Ground state of 16 particles with the Riesz repulsion 1/r² on an open cylinder

16 identical classical particles lie on the cylinder ρ = 1, 0 ≤ z ≤ 8 (ρ is the distance from the z axis). Each of the 120 pairs adds v = 1/r², with r the straight-line distance. Enclose the lowest energy E₀ over all configurations.

Bounds are rounded outwards (lower ones down, upper ones up) after allowing for numerical error, which can move even a round value. Gaps come from the printed bounds.

The tangent in r² at r = 6.02 gives v ≥ 0.055187 − 0.00076141r² (rounded outwards). All points lie in a ball of squared radius 17, so Σ_pairs r² ≤ 4352, and E₀ ≥ 3.3. A regular 16-gon at ρ = 1 has the distances 0.39, 0.765, 1.111, 1.414, 1.663, 1.848, 1.962, 2. Unrounded, they give v = 6.57, 1.71, 0.810, 0.500, 0.362, 0.293, 0.260, 0.250, so E₀ ≤ 171.

The best of 600 numerical descents (point group D2d), with its particles grouped by place on the meridian, and with distances and energies from the unrounded positions:
particles | ρ | z | azimuths φ (°) | nearest r | Σv within
4 | 1 | 0 | 0 91 180 271 | 1.398 | 2.501
2 | 1 | 1.915 | 46 226 | 1.96 | 0.250
2 | 1 | 3.271 | 136 316 | 1.96 | 0.250
2 | 1 | 4.729 | 46 226 | 1.96 | 0.250
2 | 1 | 6.085 | 136 316 | 1.96 | 0.250
4 | 1 | 8 | 1 90 181 270 | 1.398 | 2.501
Pairs between rows add 9.695. The total, verified and rounded up, gives E₀ ≤ 15.70.

Let K(x, x′) = Σ_m K_m(s, s′) cos m(φ − φ′), s being the place on the meridian. If each K_m is a positive semidefinite form in a few functions of s, then Σ_ij K, with i = j included, is a sum of squares. Subtracting it and sharing the one-body terms among the pairs gives E₀ ≥ 120 min [v − 2K(x, x′) + W(x) + W(x′)] with W = −K(x, x)/15. With functions adapted to the trial configuration above, a semidefinite program picks K at sampled positions, and the minimum is then bounded rigorously on small cells that cover all positions. Its dual, the relaxed optimum, is a pair distribution that no configuration need have. The table gives its (uncertified) particle count and mean z in zones cut midway between the rows above. Gaps are relative to 16a|v′(a)| = 11.3, with a = 1.68 the median nearest distance.
functions for m = 0, 1, … | relaxed optimum | lower bound | gap | seconds
5 3 | 4.85 at 0.06, 1.56 at 2.26, 1.64 at 3.21, 1.55 at 4.84, 1.54 at 5.73, 4.86 at 7.94 | 12.50 | 28% | 6.0
7 5 1 | 3.99 at 0.02, 2.18 at 1.91, 2.04 at 3.42, 1.85 at 4.82, 1.95 at 6.16, 3.99 at 7.97 | 14.43 | 11% | 6.3
9 7 6 2 | 3.64 at ≈0, 2.66 at 1.95, 1.73 at 3.43, 1.7 at 4.61, 2.62 at 6.06, 3.65 at 8 | 15.32 | 3.4% | 6.8
13 11 10 7 4 | 3.57 at ≈0, 2.59 at 1.88, 1.93 at 3.47, 1.76 at 4.59, 2.58 at 6.12, 3.57 at 8 | 15.52 | 1.6% | 12
13 12 12 12 11 9 5 | 3.58 at ≈0, 2.67 at 1.92, 1.77 at 3.49, 1.78 at 4.55, 2.62 at 6.09, 3.58 at 8 | 15.54 | 1.4% | 17

A harmonic costs nothing on a thin ring where its own sum vanishes. On the trial's first row of 4, the unrounded angles give Σ_ij cos m(φ − φ′) = 0, 0.01, 0, 15.97, 0, 0.08 for m = 1 to 6. Of the best kernel's gap of 0.16 (with shares from unrounded values), 74% is the trial's Σ_ij K, led by m = 0 (69%) and m = 2 (3%). Passing from sampled positions to whole cells loses 6%, and the rest is pairs above the minimum.

The number n of particles with 1 < z < 7 is 8 in the trial and 8.84 in the best kernel's relaxed optimum. Once n is fixed, pairs with two, one or no particles there can have separate minima. For n = 8 a new kernel gives 28 × 0.12073 + 64 × 0.12927 + 28 × 0.14079 ≥ 15.59. One more kernel is made for n = 0 to 7 together and one for n = 9 to 16 together (73 s in all), and each n takes the best bound from any kernel, the earlier ones included:
n | E, at least
0 to 5 | 16.32
6 | 16.04
7 | 15.77
8 | 15.59
9 | 15.54
10 | 15.60
11 | 15.65
12 to 16 | 15.71
Bounds above 15.70 rule out all but n = 8 to 11 for a ground state. In all, 15.54 ≤ E₀ ≤ 15.70, a gap of 1.4% against the tangent's 110%.